The dipole moment μ_y of 2-fluorofuran from density matrices under an energy cap

2-Fluorofuran, C₄H₃FO, is the planar ring O–C(F)–CH–CH–CH, numbered 1 to 5 in that order, with F6 on C2. The ring atoms lie on a circle in the yz plane, with z pointing from its centre to O1 and numbers increasing from +z towards +y, and outside bonds are radial. It has O1–C2 = 1.32, C2–C3 = 1.37, C3–C4 = 1.44, C4–C5 = 1.37, C5–O1 = 1.36, C2–F6 = 1.31 and C–H = 1.09 Å. Ĥ is the Coulomb Hamiltonian of 8 π electrons (36 more are frozen) in 6 orbitals: π₁² π₂² π₃² π₄² of Hartree–Fock (RHF) in cc-pVDZ, and the 2 virtual π combinations closest to the STO-3G space. Its rounded integrals define a finite-basis problem, not the continuum one. Energies are in mEh, with totals counted from E(RHF) = −327.485 Eh. The Fock levels are π₁ −738 (69% on F6), π₂ −643 (55% on O1), π₃ −404 (37% on C4), π₄ −320 (36% on C5), π₅ 245 (33% on C2) and π₆ 340. Percentages are uncertified weights of orbitals on atoms and, below, of vectors in excitations i → a of the RHF determinant (only the largest are listed).

ψ is the lowest of 105 ¹A′ states (in Cs), and A is the dipole moment μ_y, Σqy over all charges q, about the centre of nuclear charge (in D). Operators are projected on these states. Enclose ⟨A⟩ in ψ by semidefinite programs over the 372 elements of the one- and two-electron density matrices, given the electron number N, the spin S and an upper bound U on the energy. Bounds are rounded outwards. Widths are taken from the printed bounds; other table entries, intermediate steps and diagnostics use unrounded values.

The one-electron matrix of A has the rounded eigenvalues −8.98, −3.13, −1.56, 2.04, 5.5, 7.45, and the frozen electrons add 3.36. Filling the unrounded ones from either end with 4 pairs gives A₋ = −19.9 ≤ A ≤ A₊ = 30.3. Shell by shell, RHF gives 3.359 (frozen electrons) − 2×6.625 (π₁) + 2×0.088 (π₂) + 2×2.319 (π₃) + 2×1.821 (π₄) ≈ −1.43. Every state has ⟨O†O⟩ ≥ 0 for O ~ aa (D), a†a† (Q) and a†a (G), and ⟨O†O + OO†⟩ ≥ 0 for aaa (T1) and a†aa (T2). For O ~ a†a that keep its spin and spatial symmetry, the eigenstate ψ also obeys 15 Brillouin equations ⟨[Ĥ, O]⟩ = 0 (B) and, being the lowest, stability, ⟨[O†, [Ĥ, O]]⟩ ≥ 0 (St). So ⟨A⟩ lies between the extremes of A over all density matrices that pass these tests and have ⟨Ĥ⟩ ≤ U; no gap is needed. With U = −49.21, from full CI, verified dual solutions give these intervals, whose widths are in units of 0.118, the distance from RHF's −1.434 to the uncertified true −1.552:
conditions | largest block | seconds | energy ≥ | ⟨A⟩ | width
D and occupations ≤ 2 | 21 | 0.19 | −2548 | [−19.9, 29.0] | 410
DQ | 21 | 0.27 | −93 | [−4.2, 1.2] | 46
DQG | 36 | 0.59 | −52.2 | [−2.3, −0.8] | 13
DQG + B | 36 | 0.48 | −52.2 | [−1.74, −1.35] | 3.3
DQG + T1 + T2 | 216 | 8.7 | −49.225 | [−1.598, −1.507] | 0.77
DQG + T1 + T2 + B | 216 | 7.8 | −49.225 | [−1.564, −1.541] | 0.19

B removes 74% of the DQG width. It cannot raise the energy bound, since the relaxed set is closed under orbital rotations. T1 and T2 take the distance from that bound to U from 2.99 to 0.015, for which a square-root law predicts a width of 1.5×√(0.015/2.99) ≈ 0.11; it is 0.091. Keeping occupations between 0 and 2, DQG + B gives [−1.80, −1.26] without D, [−2.2, −0.5] without Q and [−2.6, −0.4] without G.

On states of this N and S, with the squares O†O sorted by O's spin, the DQG certificates read, with rounded multipliers, A + 2.3 ⪰ 0.111(U − Ĥ) + squares, whose mean in ψ includes 43% from singlet G, 27% from singlet Q and 16% from triplet G; and −0.8 − A ⪰ 0.116(U − Ĥ) + squares, whose mean in ψ includes 41% from singlet G, 27% from singlet Q and 15% from triplet G. DQG's extreme one-electron density matrices (uncertified) differ most in:
element | of A | at the minimum | in ψ | at the maximum
π₄–π₅ | 2.77 | −0.101 | −0.017 | 0.070
π₃–π₆ | 1.53 | −0.034 | 0.008 | 0.049
π₂–π₆ | 0.88 | −0.020 | −0.001 | 0.015
π₁–π₅ | 0.41 | −0.005 | 0.005 | 0.020
The minimum has |⟨[Ĥ, O]⟩| = 89 for the rotation of π₄ into π₅, and a violated doublet T2 condition, led by a†(π₄) a(π₃) a(π₅). The maximum has |⟨[Ĥ, O]⟩| = 88 for the rotation of π₄ into π₅, and a violated doublet T2 condition, led by a†(π₄) a(π₃) a(π₅).

Looser caps give these intervals, beside the extremes over genuine states under the same cap:
cap U | all ¹A′ states (uncertified) | DQG | DQG + B | DQG + B + St
none | – | [−19.9, 30.3] | [−16.4, 28.5] | [−9.7, 15.2]
0 (RHF) | [−4.3, 1.5] | [−4.5, 1.6] | [−2.7, −0.2] | [−2.7, −0.2]
−47.8 (CISD) | [−2.01, −1.09] | [−2.4, −0.7] | [−1.78, −1.30] | [−1.78, −1.30]
−49.21 (full CI) | [−1.584, −1.521] | [−2.3, −0.8] | [−1.74, −1.35] | [−1.74, −1.35]

Under the RHF and CISD caps, DQG + B gives a narrower interval than perfect knowledge of which density matrices belong to states would. With no cap, B and St leave 50% of DQG's interval, and B alone 89%. The RHF value, −1.4344, is first excluded by DQG + T1 + T2, and DQG + T1 + T2 + B proves that correlation in this space lowers ⟨A⟩ by 0.106 to 0.130 D. ⟨A⟩ is negative, as DQG is the first to prove.